Spin conditions in density-matrix bounds: ScSi, (5e, 9o)

The bond length is set to 2.40 Å. H is the Coulomb Hamiltonian of 5 electrons in the 9 natural orbitals of a ²B₂ CASSCF/cc-pVTZ solution, with 15 inner orbitals (9 a₁, 3 b₁, 3 b₂) kept full. This finite model is defined by its integrals in double precision, and its lower bounds say nothing about the continuum.

Orbitals (C2v labels; main atomic weights; outer means beyond the valence shells):
1 (b₁): π; Si 3p 51%, Sc 3d 46%
2 (a₁): σ; Si 3p 47%, Sc 4s 43%
3 (b₂): π; Si 3p 75%, Sc 3d 20%
4 (a₁): σ*; Si 3p 45%, Sc 4s 41%, non-valence 13%
5 (b₁): π*; Sc 3d 53%, Si 3p 45%
6 (b₂): π*; Sc 3d 68%, Si 3p 24%
7 (a₁): partly outer Sc dσ
8 (a₁), 9 (a₂): outer Si dδ

The determinant Φ with occupations |221000000⟩ and unpaired spins up lies at −1048.5423 hartree. E is H's lowest doublet eigenvalue, in millihartree (mEh) from there, and −E will be called the correlation energy. How much does each way of imposing the spin tighten the lower bound, and can the bounds order the doublet and the quartet of this H?

Energy bounds are rounded outwards (lower ones down, upper ones up). The gaps and percentages that follow come from the printed numbers.

⟨H⟩ is linear in the one- and two-electron density matrices (the moments), so its minimum under conditions that every state obeys is a lower bound, here certified in interval arithmetic. The minimizing moments are called the optimum. With annihilators a, occupations n = a†a and their total N, ⟨B†B⟩ ≥ 0 for any linear combination B of monomials aa (D), a†a† (Q) or a†a (G). For aaa (T1) or a†aa (T2), the three-electron terms cancel in ⟨B†B + BB†⟩ ≥ 0. T2′ is ⟨B†B + CC†⟩ ≥ 0, where C is of type a†aa and B adds single annihilators to it.

Full CI (470 ²B₂ functions) gives a state Ψ with the leading weights |221000000⟩ 0.687, |201200000⟩ 0.103, |021020000⟩ 0.054, |211100000⟩ 0.054, |120011000⟩ 0.017, |121010000⟩ 0.015 and occupations 1.770, 1.658, 0.962, 0.328, 0.217, 0.035, 0.014, 0.008, 0.008. Another doublet lies only about 12 mEh higher, so an optimum may resemble a mixture of states more than Ψ. Ψ proves E ≤ −115.765 and is numerically exact, so a lower bound's gap to that is its own slack. The lowest quartet (⁴B₂, led by |211100000⟩ 0.805, |011120000⟩ 0.073) is at most −92.110 and the lowest sextet (⁶B₂, led by |111110000⟩ 0.971, |110111000⟩ 0.015) is at most −54.1.

With only ⟨X(N − 5)⟩ = 0, for X = 1 or a†a, every spin is admitted. ⟨X(S_z − 1/2)⟩ = 0 admits every S ≥ 1/2. ⟨S²⟩ = 3/4 can also be put on spin-averaged moments. One can also fix ⟨S²⟩ together with any S_z of the doublet. In the top component, S_z = 1/2, which is Ψ's and has 3 ↑ and 2 ↓ electrons, ⟨S₋S₊⟩ = 3/4 − 1/2×3/2 = 0, so ⟨XS₊⟩ = 0 as well.

Lower bounds on E, with gaps over the correlation energy (– was not run):
imposed | moments | DQG | DQG+T1 | DQG+T1+T2′ | seconds | ⟨S²⟩ at DQG
no spin | 498 | −133.29 (15%) | −129.23 (12%) | −118.49 (2.4%) | 0.1/0.4/3.1 | 1.20
S², averaged | 498 | −131.94 (14%) | −129.23 (12%) | −117.88 (1.8%) | 0.2/0.4/3.0 | 0.75
S_z = 1/2 alone | 1,279 | −128.97 (11%) | −124.89 (7.9%) | – | 1.1/2.3 | 1.18
S², S_z = 1/2, S₊ | 1,279 | −126.62 (9.4%) | −124.51 (7.6%) | −117.095 (1.1%) | 1.3/2.1/17 | 0.75

The top component closes 33% of the averaged DQG gap.

With S_z = 1/2 alone, the DQG optimum breaks ⟨XS₊⟩ = 0 for X = a†₃↓a₃↑.
term of XS₊ | Ψ | that optimum
a†₁↑a†₃↓a₃↑a₁↓ | −0.004 | 0.079
a†₂↑a†₃↓a₃↑a₂↓ | −0.021 | 0.010
n₃↓ − n₃↑n₃↓ | 0.052 | 0.130
a†₃↓a†₄↑a₄↓a₃↑ | −0.019 | −0.011
a†₃↓a†₅↑a₅↓a₃↑ | −0.009 | 0.004
a†₃↓a†₆↑a₆↓a₃↑ | 0.000 | −0.009
a†₃↓a†₇↑a₇↓a₃↑ | 0.001 | 0.000
a†₃↓a†₈↑a₈↓a₃↑ | 0.000 | −0.002
a†₃↓a†₉↑a₉↓a₃↑ | 0.000 | −0.001
sum | 0.000 | 0.200

Even in the top component, the DQG optimum violates T1, for example on orbitals 3 [π] and 6 [π*]. For B = a₆↑a₃↓a₃↑ (braces are anticommutators), {B†, B} = n₃↑n₃↓n₆↑ + (1−n₃↑)(1−n₃↓)(1−n₆↑) = 1 − n₃↑ − n₃↓ − n₆↑ + n₃↑n₃↓ + n₃↑n₆↑ + n₃↓n₆↑ has the mean 0.007 in Ψ, but −0.014 in that optimum. Alone, this inequality gives E ≥ −126.56, closing 0.6% of the gap.

There too, the DQG optimum violates T2, for example on orbitals 1, 3 [π] and 5 [π*]. For B = a†₃↓a₅↑a₁↑, {B†, B} = n₁↑(1−n₃↓)n₅↑ + (1−n₁↑)n₃↓(1−n₅↑) = n₃↓ − n₁↑n₃↓ + n₁↑n₅↑ − n₃↓n₅↑ has the mean 0.005 in Ψ, but −0.014 in that optimum. Alone, this inequality gives E ≥ −126.54, closing 0.7% of the gap.

With averaged moments, the DQG optimum violates T1, for example on orbitals 1 [π] and 5 [π*]. For B = a₅↑a₁↓a₁↑, {B†, B} = n₁↑n₁↓n₅↑ + (1−n₁↑)(1−n₁↓)(1−n₅↑) = 1 − n₁↑ − n₁↓ − n₅↑ + n₁↑n₁↓ + n₁↑n₅↑ + n₁↓n₅↑ has the mean 0.004 in the averaged Ψ, but −0.029 in that optimum.

The quartet is bounded with averaged moments and ⟨S²⟩ = 15/4. With the top component's bounds and the two trial energies, that encloses its height above the doublet.
conditions | quartet ≥ | at least | at most
DQG | −118.4 | −118.4 − (−115.765) = −2.635 | −92.110 − (−126.62) = 34.510
DQG+T1 | −109.02 | −109.02 − (−115.765) = 6.745 | −92.110 − (−124.51) = 32.400
DQG+T1+T2′ | −101.07 | −101.07 − (−115.765) = 14.695 | −92.110 − (−117.095) = 24.985
DQG+T1 proves that the doublet is the lower of the two in these orbitals, and the last rung pins the splitting to a width of 10.290, or 44% of the trial energies' difference.